A ground-state mean from energy bounds: an Ising–XXZ model on a star with three arms

Each site has a spin ½ with Pauli matrices X, Y, Z, and a string is a product of these. Enclose ⟨O⟩ in any ground state, for
  (a) H = Z₁Z₂ + Z₁Z₃ + Z₁Z₄ + 2X₁X₃ + 2Y₁Y₃
    O = −X₁X₃
  (b) H = 2Z₁Z₂ + 2Z₁Z₃ + 2Z₁Z₄ + 3X₁X₂ + 3Y₁Y₂
    O = −Z₁Z₃

Bounds are rounded outwards (lower ones down, upper ones up). Percentages come from the rounded numbers as printed.

(a) For an upper bound, take these blocks side by side (unnormalized, with Z = 1 on ↑):
  3|↑↑↓⟩ − 5|↓↑↑⟩ on sites 1, 2 and 3, with ⟨Z₁⟩ = ⟨Z₁Z₂⟩ = −8/17, ⟨X₁X₃⟩ = ⟨Y₁Y₃⟩ = −15/17, ⟨Z₁Z₃⟩ = −1
  |↑⟩ on site 4, with ⟨Z₄⟩ = 1
A term's mean is the product of its parts' means in the blocks. This gives ⟨H⟩ = −8/17 − 1 − 8/17 + 2·(−15/17) + 2·(−15/17) = −93/17 ≤ −5.4705.

If K = H + λO has ⟨K⟩ ≥ L in every state, then in a ground state λ⟨O⟩ is at least L minus the trial energy.

For λ = 1/2, K = Z₁Z₂ + Z₁Z₃ + Z₁Z₄ + (3/2)X₁X₃ + 2Y₁Y₃. On any set of mutually anticommuting strings P, Σ⟨P⟩² ≤ 1, because the operator Σ⟨P⟩P has the mean Σ⟨P⟩² and squares to that same number. These inequalities can be added with weights. The weighted sets
  5 × {Z₁Z₂, X₁X₃}
  3 × {Z₁Z₃}
  1 × {Z₁Z₂, Y₁Y₃}
  6 × {Z₁Z₄, Y₁Y₃}
add up to 6⟨Z₁Z₂⟩² + 3⟨Z₁Z₃⟩² + 6⟨Z₁Z₄⟩² + 5⟨X₁X₃⟩² + 7⟨Y₁Y₃⟩² ≤ 15. By Cauchy–Schwarz, with each squared coupling divided by its coefficient in that sum,
  ⟨K⟩² ≤ 15·(1/6 + 1/3 + 1/6 + (9/4)/5 + 4/7) = 709/28,
so ⟨O⟩ ≥ (−√(709/28) + 93/17)/(1/2) ≥ 0.877.

For λ = −1/2, K = Z₁Z₂ + Z₁Z₃ + Z₁Z₄ + (5/2)X₁X₃ + 2Y₁Y₃. The weighted sets
  7 × {Z₁Z₂, X₁X₃}
  3 × {Z₁Z₃}
  1 × {Z₁Z₄, X₁X₃}
  6 × {Z₁Z₄, Y₁Y₃}
add up to 7⟨Z₁Z₂⟩² + 3⟨Z₁Z₃⟩² + 7⟨Z₁Z₄⟩² + 8⟨X₁X₃⟩² + 6⟨Y₁Y₃⟩² ≤ 17. By Cauchy–Schwarz,
  ⟨K⟩² ≤ 17·(1/7 + 1/3 + 1/7 + (25/4)/8 + 4/6) = 7871/224,
so ⟨O⟩ ≤ (√(7871/224) − 93/17)/(1/2) ≤ 0.915.

Hence 0.877 ≤ ⟨O⟩ ≤ 0.915, which is 1.9% of [−1, 1]. Numerically (uncertified) ⟨O⟩ ≈ 0.894.

(b) For an upper bound, take these blocks side by side:
  |↑↓↑⟩ − 2|↓↑↑⟩ on sites 1, 2 and 4, with ⟨Z₁⟩ = ⟨Z₁Z₄⟩ = −3/5, ⟨X₁X₂⟩ = ⟨Y₁Y₂⟩ = −4/5, ⟨Z₁Z₂⟩ = −1
  |↑⟩ on site 3, with ⟨Z₃⟩ = 1
This gives ⟨H⟩ = 2·(−1) + 2·(−3/5) + 2·(−3/5) + 3·(−4/5) + 3·(−4/5) = −46/5 = −9.2.

For λ = 1/2, K = 2Z₁Z₂ + (3/2)Z₁Z₃ + 2Z₁Z₄ + 3X₁X₂ + 3Y₁Y₂. The weighted sets
  3 × {Z₁Z₂}
  4 × {Z₁Z₃, X₁X₂}
  1 × {Z₁Z₄, X₁X₂}
  5 × {Z₁Z₄, Y₁Y₂}
add up to 3⟨Z₁Z₂⟩² + 4⟨Z₁Z₃⟩² + 6⟨Z₁Z₄⟩² + 5⟨X₁X₂⟩² + 5⟨Y₁Y₂⟩² ≤ 13. By Cauchy–Schwarz,
  ⟨K⟩² ≤ 13·(4/3 + (9/4)/4 + 4/6 + 9/5 + 9/5) = 6409/80,
so ⟨O⟩ ≥ (−√(6409/80) + 9.2)/(1/2) ≥ 0.498.

For λ = −1, K = 2Z₁Z₂ + 3Z₁Z₃ + 2Z₁Z₄ + 3X₁X₂ + 3Y₁Y₂. The weighted sets
  2 × {Z₁Z₂}
  4 × {Z₁Z₃, X₁X₂}
  1 × {Z₁Z₃, Y₁Y₂}
  3 × {Z₁Z₄, Y₁Y₂}
add up to 2⟨Z₁Z₂⟩² + 5⟨Z₁Z₃⟩² + 3⟨Z₁Z₄⟩² + 4⟨X₁X₂⟩² + 4⟨Y₁Y₂⟩² ≤ 10. By Cauchy–Schwarz,
  ⟨K⟩² ≤ 10·(4/2 + 9/5 + 4/3 + 9/4 + 9/4) = 289/3,
so ⟨O⟩ ≤ (√(289/3) − 9.2) ≤ 0.615.

Hence 0.498 ≤ ⟨O⟩ ≤ 0.615, which is 5.9% of [−1, 1]. Numerically ⟨O⟩ ≈ 0.555.